A ring of 24 squares around 1/10 of a flux quantum

· · · A · · ·
B C D E F G H
I J ○ ○ K L M
· N ○ ○ ○ O P
· Q R S T U V
W X · · · · ·

A flux f = 1/10 threads the hole ○, and the lettered unit squares are field-free, with Neumann walls. Bound the lowest eigenvalue λ₁ of the continuum magnetic Laplacian.

Bounds, including those on the difference between two levels, are rounded outwards (lower ones down, upper ones up). Gaps and that difference come from the printed bounds.

For an upper bound, let ψ have constant modulus, and let its phase change only across the strips from the hole to the outside: D, N, R, S and T of length 1; AE, FK, IJ and OP of length 2; KLM of length 3. They cross at right angles in K, and add like resistors, to Σ1/length = 22/3, so λ₁ ≤ (π/5)²/(24×22/3) ≤ 0.00225.

From below, split ψ into its means on the squares and a remainder, which costs at least π². That gives 1/λ₁ ≤ 1/a + 1/π², where a is the lowest level of the squares' graph Laplacian, with the phase π/5 on QR. Less 0.00138, that matrix has these Gaussian pivots:

square | neighbours | diagonal | pivot
A | E | 0.99862 | 0.999
B | C I | 1.99862 | 1.999
C | B D J | 2.99862 | 2.498
D | C E | 1.99862 | 1.598
E | A D F | 2.99862 | 1.372
F | E G K | 2.99862 | 2.270
G | F H L | 2.99862 | 2.558
H | G M | 1.99862 | 1.608
I | B J | 1.99862 | 1.357
J | C I N | 2.99862 | 1.223
K | F L | 1.99862 | 1.445
L | G K M O | 3.99862 | 2.477
M | H L P | 2.99862 | 1.644
N | J Q | 1.99862 | 1.155
O | L P U | 2.99862 | 2.409
P | M O V | 2.99862 | 1.647
Q | N R X | 2.99862 | 2.123
R | Q S | 1.99862 | 1.528
S | R T | 1.99862 | 1.344
T | S U | 1.99862 | 1.255
U | O T V | 2.99862 | 1.576
V | P U | 1.99862 | 0.234
W | X | 0.99862 | 0.999
X | Q W | 1.99862 | 3.9×10⁻⁵

All 24 are positive, so a > 0.00138 and λ₁ ≥ 0.00137. On Crouzeix–Raviart triangles of diameter h:

h | edges | Liu's bound | linear Ritz | gap/Ritz | time
1 | 163 | 0.00147 | 0.00178 | 17% | 20 ms
1/2 | 614 | 0.00155 | 0.00168 | 7.7% | 30 ms
1/4 | 2380 | 0.001589 | 0.001638 | 3.0% | 60 ms
1/8 | 9368 | 0.001603 | 0.001623 | 1.2% | 0.3 s

Given Liu's bound on a higher level, Lehmann–Goerisch with quartic elements encloses two.

f | graph bound | given | λ₁ | λ₂ | strips' bound
1/10 | 0.00137 | λ₃ ≥ 0.204 | 0.001612 to 0.001613 | 0.1090 to 0.1091 | π²/4400 ≤ 0.00225
1/5 | 0.00548 | λ₃ ≥ 0.22 | 0.006411 to 0.006412 | 0.09324 to 0.09325 | π²/1100 ≤ 0.00898
3/10 | 0.0121 | λ₃ ≥ 0.238 | 0.01425 to 0.01426 | 0.07500 to 0.07501 | 9π²/4400 ≤ 0.0202
2/5 | 0.0210 | λ₃ ≥ 0.251 | 0.02467 to 0.02468 | 0.05764 to 0.05765 | π²/275 ≤ 0.0359
9/20 | 0.0258 | λ₃ ≥ 0.254 | 0.03016 to 0.03017 | 0.05035 to 0.05036 | 81π²/17600 ≤ 0.0455
1/2 | 0.0285 | λ₃ ≥ 0.256 | 0.03328 to 0.03329 | 0.04663 to 0.04664 | π²/176 ≤ 0.0561

At f = 1/2 they avoid crossing by 0.0133 to 0.0134, and the lower quartic state has these probabilities, in percent and uncertified:

   ·    ·    ·  6.1    ·    ·    ·
 2.2  2.6  4.1  5.8  7.0  7.6  7.8
 1.8  1.6    ○    ○  7.3  7.4  7.5
   ·  0.5    ○    ○    ○  6.6  7.0
   · <0.1  0.3  1.4  3.4  5.5  6.5
<0.1 <0.1    ·    ·    ·    ·    ·